A wire network of nine cells at flux 1/10 per square

1 · 2 3 4
5 6 7 3 ·
8 6 · 9 ·

Equal digits mark the unit squares of one cell, and thin wires follow the cells' outlines. With f = 1/10 flux quanta per square, bound the lowest eigenvalue λ of (−i d/ds − a)², where a is the vector potential along a wire and junctions are Kirchhoff. In a superconductor, λ sets the Little–Parks shift of Tc.

Bounds are rounded outwards (lower ones down, upper ones up). Percentages come from the printed bounds.

From the picture's lower left corner, the junctions are at A(3, 3), B(4, 3), C(0, 2), D(1, 2), E(2, 2), F(3, 2), G(4, 2), H(0, 1), I(1, 1), J(2, 1), K(3, 1), L(4, 1), M(1, 0). A ring of length P whose flux is δ from an integer costs at least (2πδ/P)². Share out each wire's kinetic energy among rings:

cells enclosed | wires | P | flux | level | share | share×level ≥
1 | CD CD′ | 4 | 1/10 | π²/400 | 1/2 | 0.0123
4 | BG BG′ | 4 | 1/10 | π²/400 | 1/2 | 0.0123
8 | HI HM IM | 4 | 1/10 | π²/400 | 1/5 | 0.0049
9 | KL KL′ | 4 | 1/10 | π²/400 | 1/2 | 0.0123
1, 5 | CD′ CH DI HI | 6 | 1/5 | π²/225 | 1/5 | 0.0087
3, 4 | AB AF BG′ FK GL KL | 8 | 3/10 | 9π²/1600 | 1/10 | 0.0055
5, 8 | CD CH DI HM IM | 6 | 1/5 | π²/225 | 1/10 | 0.0043
1, 5, 8 | CD′ CH DI HM IM | 8 | 3/10 | 9π²/1600 | 1/10 | 0.0055
2, 3, 4 | AB AE BG′ EF FK GL KL | 10 | 2/5 | 4π²/625 | 1/10 | 0.0063
2, 3, 9 | AB AE BG EF FK GL KL′ | 10 | 2/5 | 4π²/625 | 1/5 | 0.0126
3, 6, 7 | AB AF BG DE DI EF GL IM JK JM KL | 12 | 1/2 | π²/144 | 1/5 | 0.0137
5, 6, 7 | CD CH DE EF FK HI IM JK JM | 10 | 2/5 | 4π²/625 | 1/10 | 0.0063
5, 6, 8 | CD CH DE EJ HM JM | 8 | 2/5 | π²/100 | 1/10 | 0.0098
1, 5, 6, 8 | CD′ CH DE EJ HM JM | 10 | 1/2 | π²/100 | 1/5 | 0.0197
2, 3, 4, 7 | AB AE BG′ EJ GL JK KL | 10 | 1/2 | π²/100 | 1/10 | 0.0098
2, 3, 4, 9 | AB AE BG′ EF FK GL KL′ | 12 | 1/2 | π²/144 | 1/10 | 0.0068
2, 3, 7, 9 | AB AE BG EJ GL JK KL′ | 10 | 1/2 | π²/100 | 1/10 | 0.0098
2, 5, 6, 7 | AE AF CD CH DE FK HI IM JK JM | 12 | 1/2 | π²/144 | 1/5 | 0.0137
2, 6, 7, 8 | AE AF DE DI FK HI HM JK JM | 12 | 1/2 | π²/144 | 1/5 | 0.0137
3, 4, 7, 9 | AB AF BG′ EF EJ GL JK KL′ | 12 | 1/2 | π²/144 | 1/10 | 0.0068

No wire's shares may exceed 1 in all, and each wire collects share×level from every ring through it. The phase θ is for later.

wire | cells beside it | ℓ | θ = 2πf∫x dy | share used | cost per probability
AB | 3 | 1 | 0 | 1 | 0.0055 + 0.0063 + 0.0126 + 0.0137 + 0.0098 + 0.0068 + 0.0098 + 0.0068 = 0.0713
AE | 2 | 2 | −2π/5 | 1 | 0.0063 + 0.0126 + 0.0098 + 0.0068 + 0.0098 + 0.0137 + 0.0137 = 0.0727
AF | 2, 3 | 1 | −3π/5 | 4/5 | 0.0055 + 0.0137 + 0.0137 + 0.0137 + 0.0068 = 0.0534
BG | 3, 4 | 1 | −4π/5 | 1 | 0.0123 + 0.0126 + 0.0137 + 0.0098 = 0.0484
BG′ | 4 | 3 | −π | 1 | 0.0123 + 0.0055 + 0.0063 + 0.0098 + 0.0068 + 0.0068 = 0.0475
CD | 1, 5 | 1 | 0 | 1 | 0.0123 + 0.0043 + 0.0063 + 0.0098 + 0.0137 = 0.0464
CD′ | 1 | 3 | −π/5 | 1 | 0.0123 + 0.0087 + 0.0055 + 0.0197 = 0.0462
CH | 5 | 1 | 0 | 1 | 0.0087 + 0.0043 + 0.0055 + 0.0063 + 0.0098 + 0.0197 + 0.0137 = 0.0680
DE | 6 | 1 | 0 | 1 | 0.0137 + 0.0063 + 0.0098 + 0.0197 + 0.0137 + 0.0137 = 0.0769
DI | 5, 6 | 1 | −π/5 | 4/5 | 0.0087 + 0.0043 + 0.0055 + 0.0137 + 0.0137 = 0.0459
EF | 2, 7 | 1 | 0 | 4/5 | 0.0063 + 0.0126 + 0.0137 + 0.0063 + 0.0068 + 0.0068 = 0.0525
EJ | 6, 7 | 1 | −2π/5 | 3/5 | 0.0098 + 0.0197 + 0.0098 + 0.0098 + 0.0068 = 0.0559
FK | 3, 7 | 1 | −3π/5 | 1 | 0.0055 + 0.0063 + 0.0126 + 0.0063 + 0.0068 + 0.0137 + 0.0137 = 0.0649
GL | 3 | 1 | −4π/5 | 1 | 0.0055 + 0.0063 + 0.0126 + 0.0137 + 0.0098 + 0.0068 + 0.0098 + 0.0068 = 0.0713
HI | 5, 8 | 1 | 0 | 9/10 | 0.0049 + 0.0087 + 0.0063 + 0.0137 + 0.0137 = 0.0473
HM | 8 | 2 | 0 | 9/10 | 0.0049 + 0.0043 + 0.0055 + 0.0098 + 0.0197 + 0.0137 = 0.0579
IM | 6, 8 | 1 | −π/5 | 9/10 | 0.0049 + 0.0043 + 0.0055 + 0.0137 + 0.0063 + 0.0137 = 0.0484
JK | 7 | 1 | 0 | 1 | 0.0137 + 0.0063 + 0.0098 + 0.0098 + 0.0137 + 0.0137 + 0.0068 = 0.0738
JM | 6 | 2 | −2π/5 | 1 | 0.0137 + 0.0063 + 0.0098 + 0.0197 + 0.0137 + 0.0137 = 0.0769
KL | 3, 9 | 1 | 0 | 1 | 0.0123 + 0.0055 + 0.0063 + 0.0137 + 0.0098 = 0.0476
KL′ | 9 | 3 | π/5 | 1 | 0.0123 + 0.0126 + 0.0068 + 0.0098 + 0.0068 = 0.0483

The cheapest wire bounds the whole, so λ ≥ 0.0459, set by DI. From above, London's trial state has constant modulus. If its phase winds (0, 0, 0, 0, 0, 0, 0, 0, 0) times around the cells, its loop currents 2πj obey Kirchhoff's equations, with lengths as resistances and winding − flux as the source:

4j₁ − j₅ = −1/10
4j₂ − j₃ − j₇ = −1/10
−j₂ + 6j₃ − j₄ − j₇ − j₉ = −1/5
−j₃ + 4j₄ = −1/10
−j₁ + 4j₅ − j₆ − j₈ = −1/10
−j₅ + 6j₆ − j₇ − j₈ = −1/5
−j₂ − j₃ − j₆ + 4j₇ = −1/10
−j₅ − j₆ + 4j₈ = −1/10
−j₃ + 4j₉ = −1/10

Thus j ≈ (−0.04166, −0.06114, −0.07011, −0.04253, −0.06663, −0.06656, −0.07445, −0.05830, −0.04253), and Σj×(right side) ≈ 0.066058. Times 4π², over the total length 30, this gives λ ≤ 0.08693. The windings (0, 0, 0, 0, 0, 1, 0, 0, 0) give the next-lowest value, 0.1742.

Solving on each wire gives an exact count. The levels below k² number Σ⌊kℓ/π⌋ plus the negative pivots of the Hermitian matrix with diagonal Σ cot kℓ and off-diagonals −Σexp(iθ)/sin kℓ.

Here every kℓ is below π, so only the pivots count.

k | pivots, A to M | count
0.2915 | 8.18, 6.02, 7.50, 8.02, 9.50, 6.21, 3.65, 5.88, 4.94, 6.16, 5.54, 0.740, 0.0053 | 0
0.2916 | 8.18, 6.02, 7.50, 8.01, 9.50, 6.21, 3.65, 5.87, 4.94, 6.16, 5.53, 0.737, −0.0014 | 1

The count gives 0.084972 ≤ λ ≤ 0.085031. The rings reach 54% of that upper bound, and London's exceeds it by 2.2%.

The three methods at this and other fields:

flux f | rings' bound, best shares | λ | London's bound | windings
1/20 | 0.0125 | 0.0216 to 0.0217 | 0.0218 | (0, 0, 0, 0, 0, 0, 0, 0, 0)
1/10 | 0.0471 | 0.084972 to 0.085031 | 0.0870 | (0, 0, 0, 0, 0, 0, 0, 0, 0)
1/5 | 0.0769 | 0.177 to 0.178 | 0.201 | (0, 0, 1, 0, 0, 1, 0, 0, 0)
3/10 | 0.115 | 0.237 to 0.238 | 0.276 | (0, 0, 1, 0, 0, 1, 0, 0, 0)
2/5 | 0.0788 | 0.339 to 0.340 | 0.421 | (0, 1, 1, 0, 1, 1, 0, 0, 0)
1/2 | 0.145 | 0.362 to 0.363 | 0.486 | (0, 0, 1, 0, 1, 1, 1, 0, 1)